BHe⁶⁺ at a bond length of 6, lowest δ state: finding a lower bound with a short, complete proof

An electron moves around two fixed nuclei on the z axis: A, of charge 5, at z = −3, and B, of charge 2, at z = 3. The boron nucleus is A, not B. The electron's distances are a from A and b from B. E is the lowest level with angular momentum 2 about the z axis. In atomic units, without the constant Coulomb energy between A and B,
  H = −∇²/2 + V, with V = −5/a − 2/b.
A large variational calculation gives E ≈ −1.71219 (computed), and the continuum for this symmetry starts at 0. The task is to prove a lower bound without a basis set, and to find an upper bound.

Use the prolate spheroidal coordinates λ = (a + b)/6 and μ = (a − b)/6, and let p = λ² − μ², so that λ ≥ 1, −1 ≤ μ ≤ 1 and V = μ/p − 7λ/(3p). The lowest state is unique and has no nodes beyond those that its symmetry forces, so it is χ times a function of λ and μ, where χ = (x + iy)². As ∇²χ = 0, ∇²(χf) = χΔf, where Δf = ∇²f + 2∇χ·∇f/χ. Then
  |∇λ|² = (λ² − 1)/(9p), |∇μ|² = (1 − μ²)/(9p), ∇λ·∇μ = 0, Δλ = 2λ/(3p), Δμ = −2μ/(3p).

The local energy of φ = χ exp(−S) is
  W = Hφ/φ = V + ΔS/2 − |∇S|²/2.
For any state ψ of this form, integration by parts gives ⟨ψ|H − W|ψ⟩ = ∫|∇ψ − ψ∇φ/φ|²/2 ≥ 0, so E ≥ inf W (Barta's inequality). Here S must be finite inside the region. It may have cusps, but no kink across a surface, which would add a delta function to W. To be checked by hand, the proof must be short, so allow at most 25 terms in the numerator of W minus a constant, as one fraction in λ and μ. Limits are for ε → 0⁺. Proved bounds are rounded outwards, the window comes from the printed bounds, and its percentage is rounded up.

A beam search adds simple terms to S one at a time, within that limit, with constants sized from the variational calculation. At each step it keeps up to three forms of S, judged by their gap to the computed E and the length of the numerator, and in all it tries about 35. The steps below retrace the winning form, and show in hindsight that all but the last fall short of the final bound. Each new term is compared with others that are picked afterwards, from those that do clearly worse, or from the best few of those that are too long for the search.

Start with S = αλ + βμ, for which
  W = −α²(λ² − 1)/(18p) − β²(1 − μ²)/(18p) + (α − 7)λ/(3p) + (3 − β)μ/(3p).
A search over simple configurations finds a few that bound inf W from above.
  At λ = 1 + ε, μ = −1 (at A), εW tends to C₁ = α/6 + β/6 − 5/3, which must not be negative.
  At λ = 1.5, μ = 1 (on the axis, 1.5 from B), W is W₁ = −α²/18 + 2α/5 − 4β/15 − 2.
So inf W ≤ W₁ + 8C₁/5 = −α²/18 + 2α/3 − 14/3 = −8/3 − (α − 6)²/18. Whatever the coefficients, that is at most −2.66.

Some candidates for a term γf, with all the coefficients optimized (computed):
  f | terms in the numerator | best γ | inf W
  λ/(3 + λ) | 17 | no gain (meaning under about 1% of what is left to gain)
  μ⁴/λ² | 15 | −1.3 | −1.870
  1/(1.5 + μ) | 17 | −1.7 | −1.902
  1/(2 − μ) | 17 | −4.7 | −1.719
The winning form has f = 1/(2 − μ), for which Δf = (2(1 − μ²)/(2 − μ)³ − 6μ/(2 − μ)²)/(9p), so that S = αλ + βμ + γ/(2 − μ) and
  W = −α²(λ² − 1)/(18p) + (α − 7)λ/(3p) + (3 − β)μ/(3p) − γμ/(3p(2 − μ)²) + γ(1 − μ²)/(9p(2 − μ)³) − (1 − μ²)(β + γ/(2 − μ)²)²/(18p).
A search over simple configurations finds a few that bound inf W from above.
  At λ = 1.5, μ = −1 (on the axis, 1.5 from A), W is W₁ = −α²/18 + 2α/5 + 4β/15 + 4γ/135 − 18/5.
  At λ = 1.25, μ = −2/3 (1.8 from A), W is W₂ = −9α²/322 − 40β²/1449 − 5βγ/644 − 45γ²/82432 + 60α/161 + 32β/161 + 159γ/5152 − 516/161.
  At λ = 1.5, μ = −2/3 (2.5 from A), W is W₃ = −α²/26 − 2β²/117 − βγ/208 − 9γ²/26624 + 18α/65 + 8β/65 + 159γ/8320 − 30/13.
  At λ = 2, μ = 2/3 (4.0 from B), W is W₄ = −3α²/64 − 5β²/576 − 5βγ/512 − 45γ²/16384 + 3α/16 − β/16 − 57γ/2048 − 9/8.
So inf W ≤ 9W₁/50 + 33W₂/50 + 7W₃/50 + W₄/50 = −232871α²/6697600 − 1252961β²/60278400 − 321089βγ/53580800 − 793089γ²/1714585600 + 603591α/1674400 + 1633887β/8372000 + 17888033γ/642969600 − 13013673/4186000, which is concave. Whatever the coefficients, that is at most −1.7156.

Some candidates for a term δf, with all the coefficients optimized (computed):
  f | terms in the numerator | best δ | inf W
  λ/(1 + λ) | 38 | −1.0 | −1.7134
  ln(1 + λ) | 24 | −0.86 | −1.7135
  ln(1.5 + μ) | 23 | −0.012 | −1.7187
  μ/λ | 40 | −0.094 | −1.7173
The winning form has f = ln(1 + λ), for which Δf = (6λ/(1 + λ) − (λ² − 1)/(1 + λ)²)/(9p), so that S = αλ + βμ + γ/(2 − μ) + δ ln(1 + λ).
The optimum has α ≈ 5.55, β ≈ 5.41, γ ≈ −4.63 and δ ≈ −0.864. To leave room to round the coefficients, aim for E ≥ −1.7137. No short proof of that is found, nor of E ≥ −1.714, so settle for E ≥ −1.715. The best bound proved along the way is E ≥ −1.714, with S = 111λ/20 + 541μ/100 − 116/(25(2 − μ)) − 43 ln(1 + λ)/50, but its proof is not short enough to check by hand.

Round the coefficients to fractions one at a time, optimizing the rest again. Repeat with larger denominators, and keep the shortest proof found. With S = 5.55λ + 5.41μ − 4.64/(2 − μ) − 0.86 ln(1 + λ),
  p(V + 1.715) = 343λ²/200 − 7λ/3 + μ − 343μ²/200
  pΔS/2 = 37λ/20 − 43λ/(150(1 + λ)) + 43(λ² − 1)/(900(1 + λ)²) − 541μ/300 + 116μ/(75(2 − μ)²) − 116(1 − μ²)/(225(2 − μ)³)
  p|∇S|²/2 = (5.55 − 0.86/(1 + λ))²(λ² − 1)/18 + (1 − μ²)(5.41 − 4.64/(2 − μ)²)²/18
The variables separate, as p(W + 1.715) = F + G with
  F = −29λ/60 + 343λ²/200 − 43λ/(150(1 + λ)) + 43(λ² − 1)/(900(1 + λ)²) − (5.55 − 0.86/(1 + λ))²(λ² − 1)/18
  G = −241μ/300 − 343μ²/200 + 116μ/(75(2 − μ)²) − 116(1 − μ²)/(225(2 − μ)³) − (1 − μ²)(5.41 − 4.64/(2 − μ)²)²/18
Numerically, F is lowest near λ = 1.21, at 1.0870, and G near μ = −0.75, at −1.0856. As p > 0, it is enough to prove F ≥ 1.086 and G ≥ −1.086.
Clearing the denominators of F,
  N = 180000(1 + λ)(F − 1.086) = 15881 − 24851λ + 9135λ² + 675λ³
Put λ = 1 + w, with w ≥ 0. Then
  N = 840 − 4556w + 11160w² + 675w³
Rounding each coefficient down gives N ≥ 10Q, where
  Q = 84 − 460w + 1100w² + 67w³
    Its terms come closest to cancelling near w = 0.27, so try simple squares, including some that are small there, and choose among them by linear programming:
    = 80(1 − 3w)² + 4 + 20w + 380w² + 67w³
Clearing the denominators of G,
  M = 180000(2 − μ)⁴(1.086 + G) = 52080 − 4960μ − 180776μ² + 13608μ³ + 173095μ⁴ − 16448μ⁵ − 16019μ⁶
Put μ = 1 − 2v, with 0 ≤ v ≤ 1. Then
  M = 20580 − 376676v + 1975412v² − 1769024v³ − 2390880v⁴ + 3601984v⁵ − 1025216v⁶
    Its terms come closest to cancelling near v = 0.88, so try simple squares, including some that are small there, and choose among them by linear programming:
    = 3700(1 − v²)(2 − 19v + 17v²)² + (1283 + 2304v)(6 − 55v + 56v²)²/8 + 10v³(1052 + 117v)(5 − 6v)² + 13/2 + 7v/2 + 685v²/8 + 150v³ + 214v⁴ + 96v⁵ + 1964v⁶
In the final forms, every term is a product of squares and of factors that are nonnegative in the allowed ranges, so W ≥ −1.715 everywhere, and E ≥ −1.715.

For an upper bound, try ψ = χP exp(−S), with S = αλ and P a polynomial. With the parameters optimized (computed), a constant polynomial gives −1.22988. Add up to three more terms, one at a time, for as long as each closes at least 5% of the gap to the computed E and leaves the working short.
For the first of them, 10 candidates are tried. The best, and a few of those that do clearly worse, would give:
  λ²μ²: −1.26951
  μ: −1.42041
  λ³: −1.23003
Keep μ.
The other nine are tried for the next term, and are listed in the same way:
  λ: −1.42041
  μ²: −1.57355
  λ²: −1.42041
  λ²μ²: −1.55439
  μ³: −1.43916
Keep μ².
The other eight are tried for the next term, and are listed in the same way:
  λ²μ²: −1.57355
  λ: −1.57355
  μ³: −1.66157
Keep μ³.

Take S = 5λ and P = 1 − 4μ + 21μ² − 26μ³. By the variational principle E ≤ ⟨WP² + |∇P|²/2⟩/⟨P²⟩, where ⟨X⟩ is the mean of X with weight |χ|² exp(−2S). Here
  W = V + ΔS/2 − |∇S|²/2 = (25 − 12λ + 18μ − 25λ²)/(18p)
  P² = 1 − 8μ + 58μ² − 220μ³ + 649μ⁴ − 1092μ⁵ + 676μ⁶
  |∇P|²/2 = 2(4 − 84μ + 593μ² − 1554μ³ + 924μ⁴ + 1638μ⁵ − 1521μ⁶)/(9p)
The volume element times |χ|² is proportional to (1 − μ²)²(λ² − 1)²(λ² − μ²), with μ from −1 to 1 and λ from 1 to ∞. Every integrand is then a polynomial times exp(−kλ), and the integrals Aₙ of λⁿ exp(−kλ) obey Aₙ = A₀ + nAₙ₋₁/k.
With the exact means, ⟨P²⟩ ≈ 44.54094 and ⟨WP² + |∇P|²/2⟩ ≈ −73.91458, which proves E ≤ −1.65947.

Together, −1.715 ≤ E ≤ −1.65947, a window of 0.05553. The continuum for this symmetry starts at 0, so the state is bound, and the window is at most 3.4% of its binding energy.